Is the CCSD density matrix that of any state? Phosphorus trichloride (PCl₃) with P–Cl1 at 4.1 Å, (6e, 6o)

The model geometry is C3v, with these bond lengths in Å: each P–Cl 2.06. Angle: Cl1–P–Cl2 101°. From there P–Cl1 is set to 4.1 Å, the pieces moving rigidly. H is the Coulomb Hamiltonian of 6 electrons in the 6 natural orbitals of a ¹A′ CASSCF/def2-SVP solution, with 30 inner orbitals (19 a′, 11 a″) kept full. This finite model is defined by its integrals in double precision, and its lower bounds say nothing about the continuum.

Orbitals (Cs labels; main atomic weights; outer means beyond the valence shells):
1 (a″): σ(P–Cl2, P–Cl3); Cl2/Cl3 3p 70%, P 3p 28%
2 (a′): on P; P 3s 63%, P 3p 29%
3 (a′): σ(P–Cl1); Cl1 3p 52%, P 3p 44%
4 (a′): σ*(P–Cl1); Cl1 3p 48%, P 3p 47%
5 (a″): σ*(P–Cl2, P–Cl3); P 3p 61%, Cl2/Cl3 3p 20%, non-valence 15%
6 (a′): partly outer

The determinant Φ with occupations |222000⟩ lies at −1718.5301 hartree. E is H's lowest singlet eigenvalue, in millihartree (mEh) from there, and −E will be called the correlation energy. Which positivity conditions do the CCSD moments break, and does that take the CCSD energy below E?

Energy bounds are rounded outwards (lower ones down, upper ones up), and the Hartree–Fock, MP2, CCSD and CCSD(T) energies towards E. The bounds' gaps, and the percentages that follow, come from the printed numbers.

⟨H⟩ is linear in the one- and two-electron density matrices (the moments), so its minimum under conditions that every state obeys is a lower bound, here certified in interval arithmetic. The minimizing moments are called the optimum. With annihilators a, occupations n = a†a and their total N, ⟨B†B⟩ ≥ 0 for any linear combination B of monomials aa (D), a†a† (Q) or a†a (G). For aaa (T1) or a†aa (T2), the three-electron terms cancel in ⟨B†B + BB†⟩ ≥ 0. The moments are spin-invariant, and obey the sum rules ⟨X(N − 6)⟩ = ⟨XS_z⟩ = 0 for X = 1 or a†a.

Full CI (95 ¹A′ functions) gives a state Ψ with the leading weights |222000⟩ 0.570, |220200⟩ 0.400, |211101⟩ 0.011, |202020⟩ 0.0063, |200220⟩ 0.0045, |202002⟩ 0.0027. Ψ proves E ≤ −166.973 and is numerically exact, so a lower bound's gap to that is its own slack. MP2, CCSD (iterated from the CISD amplitudes) and CCSD(T) are floating-point values for the same H, on the restricted Hartree–Fock solution that Φ relaxes to. Its HOMO–LUMO gap is 0.16 hartree. In mEh from Φ, it lies at −16.734, MP2 at −102.090, CCSD at −167.251 and CCSD(T) at −168.137.

The CCSD moments are symmetrized matrix elements between its left (Λ) and right states. They obey the sum rules and give its energy, but since the two states differ, squares need not be positive. Like the optima, they are uncertified. In this selection, n with no arrow counts both spins, and S is an orbital's spin.
rounded mean of | Ψ | CCSD | DQG+T1+T2 | DQG
n₁ | 1.996 | 1.996 | 1.995 | 1.987
n₂ | 1.957 | 1.955 | 1.957 | 1.955
n₃ | 1.173 | 1.165 | 1.173 | 1.181
n₄ | 0.827 | 0.835 | 0.827 | 0.818
n₅ | 0.026 | 0.026 | 0.026 | 0.033
n₆ | 0.022 | 0.023 | 0.022 | 0.026
a†₄↑a†₄↓a₃↓a₃↑ | −0.487 | −0.487 | −0.487 | −0.485
a†₅↑a†₅↓a₂↓a₂↑ | −0.102 | −0.102 | −0.102 | −0.114
a†₆↑a†₆↓a₂↓a₂↑ | −0.067 | −0.070 | −0.067 | −0.079
S₂·S₄ | −0.006 | −0.006 | −0.006 | 0.000
S₂·S₃ | −0.005 | −0.006 | −0.005 | −0.002

An eigenvalue is the least value of a condition's mean square over B with coefficients of norm 1. For the CCSD moments:
condition | eigenvalue | its operator B
D | −0.00085 | 0.52 a₆↓a₆↑ + 0.41 a₅↓a₅↑ − 0.40 a₄↓a₄↑ + 0.36 a₆↓a₄↑ − 0.36 a₆↑a₄↓ + …
Q | −0.00080 | 0.67 a†₂↑a†₃↓ − 0.67 a†₂↓a†₃↑ + 0.27 a†₂↑a†₂↓ + 0.10 a†₃↑a†₃↓ + …
G | −0.0012 | 0.90 a†₂↑a₆↓ − 0.34 a†₃↑a₄↓ + 0.22 a†₄↑a₃↓ + …
T1 | −0.00084 | 0.68 a₆↑a₃↓a₃↑ + 0.54 a₆↑a₄↓a₄↑ − 0.34 a₄↑a₃↑a₂↓ + 0.30 a₄↓a₃↑a₂↑ − 0.10 a₆↑a₂↓a₂↑ + …
T2 | −0.0060 | 0.61 a†₃↓a₄↓a₄↑ − 0.45 n₄↑a₃↑ − 0.44 n₄↓a₃↑ + 0.35 n₃↓a₃↑ − 0.15 n₅↑a₃↑ + …

CCSD violates D, for example on orbitals 3 [σ(P–Cl1)] and 4 [σ*(P–Cl1)]. Take B₁ = a₃↓a₃↑ and B₂ = a₄↓a₄↑.
rounded mean of | Ψ | CCSD
B₁†B₁ = n₃↑n₃↓ | 0.58081 | 0.57597
B₂†B₂ = n₄↑n₄↓ | 0.40803 | 0.41135
B₁†B₂ = a†₃↑a†₃↓a₄↓a₄↑ | −0.48674 | −0.48708
In the last column the cross term's size exceeds the Cauchy–Schwarz limit √(0.57597×0.41135) = 0.48675. For B = 5B₁ + 6B₂, ⟨B†B⟩ = 25×0.57597 + 36×0.41135 − 60×0.48708 = −0.01695, against 0.00493 in Ψ.

CCSD violates Q, for example on orbitals 2 [on P], 3 [σ(P–Cl1)], 4 [σ*(P–Cl1)] and 6 [partly outer]. Take B₁ = a†₄↑a†₆↑ and B₂ = a†₂↑a†₃↑.
rounded mean of | Ψ | CCSD
B₁†B₁ = (1−n₄↑)(1−n₆↑) = 1 − n₄↑ − n₆↑ + n₄↑n₆↑ | 0.5787 | 0.5715
B₂†B₂ = (1−n₂↑)(1−n₃↑) = 1 − n₂↑ − n₃↑ + n₂↑n₃↑ | 0.0076 | 0.0007
B₁†B₂ = a₆↑a₄↑a†₂↑a†₃↑ = a†₂↑a†₃↑a₆↑a₄↑ | −0.0246 | −0.0242
In the last column the cross term's size exceeds the Cauchy–Schwarz limit √(0.5715×0.0007) = 0.0200. For B = B₁ + 18B₂, ⟨B†B⟩ = 0.5715 + 324×0.0007 − 36×0.0242 = −0.0729, against 2.1555 in Ψ.

CCSD violates G, for example on orbitals 2 [on P], 3 [σ(P–Cl1)], 4 [σ*(P–Cl1)] and 6 [partly outer]. Take B₁ = a†₆↑a₃↓ and B₂ = a†₂↑a₄↓.
rounded mean of | Ψ | CCSD
B₁†B₁ = n₃↓(1−n₆↑) = n₃↓ − n₃↓n₆↑ | 0.5787 | 0.5716
B₂†B₂ = (1−n₂↑)n₄↓ = n₄↓ − n₂↑n₄↓ | 0.0076 | 0.0008
B₁†B₂ = a†₃↓a₆↑a†₂↑a₄↓ = a†₂↑a†₃↓a₆↑a₄↓ | 0.0236 | 0.0257
In the last column the cross term's size exceeds the Cauchy–Schwarz limit √(0.5716×0.0008) = 0.0214. For B = B₁ − 17B₂, ⟨B†B⟩ = 0.5716 + 289×0.0008 − 34×0.0257 = −0.0710, against 1.9727 in Ψ.

CCSD violates T1, for example on orbitals 2 [on P], 3 [σ(P–Cl1)], 4 [σ*(P–Cl1)] and 6 [partly outer]. Take B₁ = a₆↑a₄↓a₄↑, B₂ = a₆↑a₃↓a₃↑ and B₃ = a₄↑a₃↑a₂↓ (braces are anticommutators).
rounded mean of | Ψ | CCSD
{B₁†, B₁} = n₄↑n₄↓n₆↑ + (1−n₄↑)(1−n₄↓)(1−n₆↑) = 1 − n₄↑ − n₄↓ − n₆↑ + n₄↑n₄↓ + n₄↑n₆↑ + n₄↓n₆↑ | 0.5799 | 0.5703
{B₂†, B₂} = n₃↑n₃↓n₆↑ + (1−n₃↑)(1−n₃↓)(1−n₆↑) | 0.4088 | 0.4171
{B₃†, B₃} = n₂↓n₃↑n₄↑ + (1−n₂↓)(1−n₃↑)(1−n₄↑) | 0.0074 | 0.0084
{B₁†, B₂} = [n₆↑ + (1−n₆↑)]a†₄↑a†₄↓a₃↓a₃↑ = a†₄↑a†₄↓a₃↓a₃↑ | −0.4867 | −0.4871
{B₁†, B₃} = [n₄↑ + (1−n₄↑)]a†₄↓a†₆↑a₃↑a₂↓ = a†₄↓a†₆↑a₃↑a₂↓ | −0.0481 | −0.0499
{B₂†, B₃} = −[n₃↑ + (1−n₃↑)]a†₃↓a†₆↑a₄↑a₂↓ = −a†₃↓a†₆↑a₄↑a₂↓ | 0.0412 | 0.0458
For B = 4B₁ + 5B₂ − 3B₃, the last column gives ⟨B†B + BB†⟩ = 16×0.5703 + 25×0.4171 + 9×0.0084 − 40×0.4871 + 24×0.0499 − 30×0.0458 = −0.0325, against 0.0154 in Ψ.

CCSD violates T2, for example on orbitals 2 [on P], 3 [σ(P–Cl1)] and 4 [σ*(P–Cl1)]. Take B₁ = a†₃↓a₄↓a₄↑, B₂ = n₂↑a₃↑, B₃ = n₄↑a₃↑ and B₄ = n₄↓a₃↑, with {B₁†, B₂} = 0.
rounded mean of | Ψ | CCSD
{B₁†, B₁} = (1−n₃↓)n₄↑n₄↓ + n₃↓(1−n₄↑)(1−n₄↓) = n₃↓ − n₃↓n₄↑ − n₃↓n₄↓ + n₄↑n₄↓ | 0.9887 | 0.9873
{B₂†, B₂} = n₂↑n₃↑ + n₂↑(1−n₃↑) | 0.9783 | 0.9776
{B₃†, B₃} = n₃↑n₄↑ + (1−n₃↑)n₄↑ | 0.4136 | 0.4177
{B₄†, B₄} = n₃↑n₄↓ + (1−n₃↑)n₄↓ | 0.4136 | 0.4177
{B₁†, B₃} = a†₄↑a₄↑a₃↑a†₄↑a†₄↓a₃↓ = −a†₄↑a†₄↓a₃↓a₃↑ | 0.4867 | 0.4871
{B₁†, B₄} = a†₄↓a₄↓a₃↑a†₄↑a†₄↓a₃↓ = −a†₄↑a†₄↓a₃↓a₃↑ | 0.4867 | 0.4871
{B₂†, B₃} = n₂↑n₃↑n₄↑ + n₂↑(1−n₃↑)n₄↑ = n₂↑n₄↑ | 0.4023 | 0.4129
{B₂†, B₄} = n₂↑n₃↑n₄↓ + n₂↑(1−n₃↑)n₄↓ = n₂↑n₄↓ | 0.4060 | 0.4169
{B₃†, B₄} = n₃↑n₄↑n₄↓ + (1−n₃↑)n₄↑n₄↓ = n₄↑n₄↓ | 0.4080 | 0.4113
For B = 5B₁ + 4B₂ − 4B₃ − 6B₄, the last column gives ⟨B†B + BB†⟩ = 25×0.9873 + 16×0.9776 + 16×0.4177 + 36×0.4177 − 40×0.4871 − 60×0.4871 − 32×0.4129 − 48×0.4169 + 48×0.4113 = −0.1471, against 0.4299 in Ψ.

The lower bounds L are:
conditions | L | gap over −E | seconds
DQ | −222.000 | 33% | 0.05
DQG | −172.477 | 3.3% | 0.1
DQG+T1 | −168.065 | 0.65% | 0.2
DQG+T1+T2 | −167.010 | 0.022% | 0.7
Each comes with an identity ⟨H⟩ − L = a sum of squares, which holds for any moments that obey the sum rules. Split by condition, the certificates found give, in mEh:
certificate | moments | D | Q | G | T1 | T2 | rounding | ⟨H⟩ − L
DQ | Ψ | 21.875 | 33.150 | – | – | – | 0.002 | 55.027
DQ | CCSD | 21.882 | 32.866 | – | – | – | 0.001 | 54.749
DQG | Ψ | 0.773 | 0.247 | 4.482 | – | – | 0.002 | 5.504
DQG | CCSD | 0.667 | 0.205 | 4.352 | – | – | 0.002 | 5.226
DQG+T1 | Ψ | 0.068 | 0.033 | 0.333 | 0.656 | – | 0.002 | 1.092
DQG+T1 | CCSD | −0.007 | −0.015 | 0.229 | 0.605 | – | 0.002 | 0.814
DQG+T1+T2 | Ψ | 0.005 | 0.001 | 0.002 | 0.002 | 0.026 | 0.001 | 0.037
DQG+T1+T2 | CCSD | −0.041 | −0.034 | 0.009 | −0.015 | −0.161 | 0.001 | −0.241

Only DQG+T1+T2 shows that CCSD is below E, and puts it at least 0.241 mEh below (about 0.14% of −E). The most negative term of the DQG+T1+T2 certificate is from T2. DQG+T1 already shows that CCSD(T) is below E, and DQG+T1+T2 puts it at least 1.127 mEh below (about 0.67% of −E). MP2 is at least 64.883 mEh above E (about 39% of −E).